A four-state model of the dipole moment μ_z of chlorosilane, bounded by hand

Chlorosilane, H₃SiCl, has Si–Cl in that order along the threefold axis z, and one H in the yz plane. It has Si–H = 1.49 Å, Si–Cl = 2.08 Å and ∠HSiCl = 109°. Take the Coulomb Hamiltonian Ĥ of 4 electrons (30 more are frozen) in 12 orbitals: 4e⁴ of Hartree–Fock (RHF) in cc-pVDZ, and the span of their 10 most occupied MP2 natural virtuals. A is the dipole moment μ_z, Σqz over all charges q, about the centre of nuclear charge (in D).

Keep only the RHF determinant Φ and the normalized parts 4e² → 8e² of ĤΦ, 4e → 5e of AΦ and 4e² → 7e² of ĤΦ. In that order, rounding defines a finite model. With rows separated by semicolons, the energy above Φ's, in 0.01 Eh, is
H = [0, 18, 0, 11; 18, 246, −5, 3; 0, −5, 68, −3; 11, 3, −3, 218],
and A = −1.711 + 0.1B, with
B = [0, 0, 40, 0; 0, −75, 0, 0; 40, 0, 47, 0; 0, 0, 0, −44].
Enclose ⟨B⟩ in the lowest eigenvector ψ of H, whose eigenvalue is E₀. Bounds are rounded outwards.

The bounds on s² and 2sΔ, and the second proof's energy U, are rounded up before they are used. Widths and the percentage come from the printed numbers.

Without its first row and column, H has Gershgorin discs that start at 246 − 5 − 3 = 238, 68 − 5 − 3 = 60 and 218 − 3 − 3 = 212. By interlacing, its second eigenvalue is at least β = 60. The discs of B give −75 ≤ B ≤ 87. A trial vector with mean energy U and variance σ² is within an angle of ψ whose sine s obeys s² ≤ σ²/(σ² + (β − U)²). If B has mean b and variance Δ² in it, splitting ψ along and across it gives b − 2sΔ − s²(b + 75) ≤ ⟨B⟩ ≤ b + 2sΔ + s²(87 − b).

Φ itself has U = b = 0, σ² = 18² + 11² = 445 and Δ² = 40² = 1600. So s² ≤ 445/(445 + 60²) ≈ 0.111, 2sΔ ≤ 26.7, and ⟨B⟩ lies in [−36, 37].

First-order perturbation theory gives (1, −18/246, 0/68, −11/218), and 20 times that rounds to v = (20, −1, 0, −1). Then v·v = 402, Hv = (−29, 111, 8, −1) and Bv = (0, 75, 800, 44), so U = −690/402 ≈ −1.7164, σ² = 13227/402 − U² ≈ 29.957, b = −119/402 ≈ −0.296 and Δ² = 647561/402 − b² ≈ 1611. So s² ≤ 29.957/(29.957 + 61.716²) ≈ 0.00781, 2sΔ ≤ 7.10, and ⟨B⟩ lies in [−8, 8].

Correcting each entry but the first by its residual over H_ii − U gives (20, −1 − 109.3/247.7, −8/69.7, −1 + 2.7/219.7), and 5 times that rounds to v = (100, −7, −1, −5). Then v·v = 10075, Hv = (−181, 68, −18, −8) and Bv = (−40, 525, 3953, 220), so U = −18518/10075 ≈ −1.838015, σ² = 37773/10075 − U² ≈ 0.37088, b = −12728/10075 ≈ −1.263 and Δ² = 15951834/10075 − b² ≈ 1582. So s² ≤ 0.37088/(0.37088 + 61.838²) ≈ 9.70×10⁻⁵, 2sΔ ≤ 0.784, and ⟨B⟩ lies in [−2.1, −0.4].

A second proof needs no gap. If H + λB − L is positive, its mean in ψ gives λ⟨B⟩ ≥ L − E₀ ≥ L − U, with U = −1.838 from the last v. Each L is just under the lowest eigenvalue of H + λB, found numerically, at the best of 12 round λ of each sign. For λ = 0.01 and L = −1.8529 that matrix is [1.8529, 18, 0.4, 11; 18, 247.1029, −5, 3; 0.4, −5, 70.3229, −3; 11, 3, −3, 219.4129]. Eliminating from the last row up, exactly but shown rounded, leaves [1.30143, 17.8496, 0.5504; 17.8496, 247.06188, −4.95898; 0.5504, −4.95898, 70.28188], then [1.29712, 17.88843; 17.88843, 246.71198], and finally 1.29712 − 17.88843²/246.71198 ≈ 7×10⁻⁵. All pivots are positive, so ⟨B⟩ ≥ (−1.8529 + 1.838)/0.01 = −1.49.

For λ = −0.01 and L = −1.8316 that matrix is [1.8316, 18, −0.4, 11; 18, 248.5816, −5, 3; −0.4, −5, 69.3616, −3; 11, 3, −3, 220.2716]. Eliminating from the last row up, exactly but shown rounded, leaves [1.28228, 17.85018, −0.25018; 17.85018, 248.54074, −4.95914; −0.25018, −4.95914, 69.32074], then [1.28138, 17.83229; 17.83229, 248.18597], and finally 1.28138 − 17.83229²/248.18597 ≈ 0.0001. All pivots are positive, so ⟨B⟩ ≤ (−1.8316 + 1.838)/(−0.01) = −0.64.

The second proof's interval is 2.0 times narrower than the first proof's best. Together they put ⟨B⟩ in [−1.49, −0.64], and this model's ⟨A⟩ in [−1.86, −1.775] D. Diagonalization (uncertified) gives E₀ = −1.8399, a second eigenvalue of 67.8 against β = 60, and ⟨B⟩ = −1.069, of whose size the width is 80%. With all ¹A′ states of these orbitals, ⟨A⟩ would be −1.80; the bounds cover neither the truncation nor the rounding.